Two biased qubits, and one mode with rotating-wave coupling

With Pauli matrices X, Y, Z and an untruncated oscillator a, in units of a's quantum,
H = 0.5(X₁ + Z₁ + X₂ + Z₂) + a†a + [(X₁ + X₂ − i(Y₁ + Y₂))a† + h.c.].
Bound the ground energy E from below, by sums of squares and by constraints on the ground state's moments.

Bounds are rounded outwards (lower ones down, upper ones up). Gaps and percentages come from the printed numbers, unless stated otherwise.

H is real and commutes with the relabelling (2 → 1, 1 → 2). A Ritz state with up to 12 quanta gives E ≤ −5.339577, which is S ≈ 3.93 below the uncoupled level at −1.414. Dropping the square A†A with A = X₁ + X₂ − i(Y₁ + Y₂) + a leaves −4 + 0.5(X₁ + X₂) − 1.5(Z₁ + Z₂) − 2(X₁X₂ + Y₁Y₂), so E ≥ −8.4197, a gap of 0.78 S.

Any other squares A†A may be dropped too, if what remains acts on the qubits alone. Letting A combine a, a† and qubit operators of the same symmetry gives −6.0670, closing 76% of that gap. No single further pair of terms, a symmetrized Pauli operator times a lowering and a raising operator, gains much.

Pruned and rounded, such a certificate is H = R + Σ Qᵢⱼvᵢ†vⱼ, with Q positive semidefinite and given by its lower triangle:
v = (X₁ + X₂, i(Y₁ + Y₂), Z₁ + Z₂, X₁Z₂ + Z₁X₂, i(Y₁Z₂ + Z₁Y₂), a, a†),
Q = [1.008; −0.285, 1.008; 0.022, 0.303, 0.105; −0.011, −0.155, −0.053, 0.028; −0.155, −0.012, −0.022, 0.011, 0.028; 0.676, −0.674, −0.146, 0.075, −0.075, 0.707; 0.324, 0.326, 0.146, −0.075, −0.075, 0, 0.293].
Expanding reproduces H's terms with oscillators, here up to adjoints and relabelling:
X₁a: 0.676 + 0.324 = 1
iY₁a: 0.674 + 0.326 = 1
a†a: 0.707 + 0.293 = 1
Z₁a: −0.146 + 0.146 = 0
X₁Z₂a: 0.075 − 0.075 = 0
iY₁Z₂a: 0.075 − 0.075 = 0
What remains is R = −4.647 − 0.002(Z₁ + Z₂) − 1.452(X₁X₂ + Y₁Y₂) − 1.45Z₁Z₂, whose lowest eigenvalue gives E ≥ −6.101. This short version closes 75% of the first gap.

Allowing every A that is linear in the oscillator is the same as minimizing ⟨H⟩ over moments of degree 2 with all ⟨A†A⟩ ≥ 0, and gives −5.33978. An eigenstate also has ⟨[H, O]⟩ = 0, which that optimum violates. Of the most violated cases, these four gain most, with shares from unrounded bounds:
[H, X₁X₂a] = −X₁ − X₂ − X₁Z₂ − Z₁X₂ − X₁X₂a + i(X₁Y₂a + Y₁X₂a) + 2(X₁Z₂a² − X₁Z₂a†a + Z₁X₂a² − Z₁X₂a†a) has the mean −0.022. Imposed alone, it closes 12% of what is left.
[H, Y₁Y₂a] = i(Y₁ + Y₂) + i(Y₁Z₂ + Z₁Y₂) − i(X₁Y₂a + Y₁X₂a − Y₁Z₂a − Z₁Y₂a) − Y₁Y₂a + 2i(Y₁Z₂a² + Y₁Z₂a†a + Z₁Y₂a² + Z₁Y₂a†a) has the mean 0.024. Imposed alone, it closes 7.9% of what is left.
[H, iX₁Y₂a] = −X₁ − iY₂ − X₁Z₂ − iZ₁Y₂ + X₁X₂a − X₁Z₂a − Y₁Y₂a − iX₁Y₂a − 2(X₁Z₂a² + X₁Z₂a†a) + 2i(Z₁Y₂a² − Z₁Y₂a†a) has the mean 0.023. Imposed alone, it closes 3.6% of what is left.
[H, X₁Z₂a] = −Z₂ + X₁X₂ − Z₁Z₂ − iX₁Y₂ − i(X₁Y₂a − Y₁Z₂a) − X₁Z₂a − 2(X₁X₂a² − X₁X₂a†a − Z₁Z₂a² + Z₁Z₂a†a) − 2i(X₁Y₂a² + X₁Y₂a†a) has the mean 0.0079. Imposed alone, it closes 1.2% of what is left.
A ground state has ⟨O†[H, O]⟩ ≥ 0 as well, since O cannot lower its energy. One case limits the fourth moment:
O = a²: ⟨2(X₁a†²a + X₂a†²a) − 2i(Y₁a†²a + Y₂a†²a) + 2a†²a²⟩ ≤ 0.

In the table O runs over the products whose commutator fits the degree, and ⟨Oᵢ†[H, Oⱼ]⟩ is a positive matrix. A row keeps the bound from a subset of its constraints if that came out higher.
constraints | moments | lower bound | gap/S | time
degree 2: squares | 33 | −5.33978 | 5.2e-5 | 10 ms
and [H, O] | 33 | −5.339629 | 1.3e-5 | 10 ms
and O†[H, O] | 33 | −5.339629 | 1.3e-5 | 30 ms
degree 4: squares alone | 80 | −5.33978 | 5.2e-5 | 40 ms
and O†[H, O] for O = a² | 80 | −5.339650 | 1.9e-5 | 30 ms
and [H, O] | 80 | −5.339611 | 8.7e-6 | 30 ms
and O†[H, O] | 80 | −5.339611* | 8.7e-6 | 0.1 s
*Proved, but the solver was too inaccurate to tell whether these constraints give more.
Squares of degree 4 alone gain nothing, as their quartic terms cannot cancel. The solver's residuals are bounded with the ground state's ‖aᵏψ‖ ≤ 4ᵏ, which follows from taking those powers for O. Maximizing ⟨H⟩ under the last row's constraints gives E ≤ −5.327 with no trial state.

With ⟨H⟩ held below the Ritz bound, the sixth row encloses these moments of the equal mixture of ground states:
moment | first row's optimum (uncertified) | proved
⟨X₁⟩ | −0.928 | [−0.9282, −0.9280]
⟨Z₁⟩ | −0.063 | [−0.0630, −0.0629]
⟨X₁a⟩ | −1.744 | [−1.7458, −1.7455]
⟨iY₁a⟩ | −0.288 | [−0.2873, −0.2869]
⟨a²⟩ | 2.912 | [2.9167, 2.9176]
⟨a†a⟩ | 3.782 | [3.781, 3.784]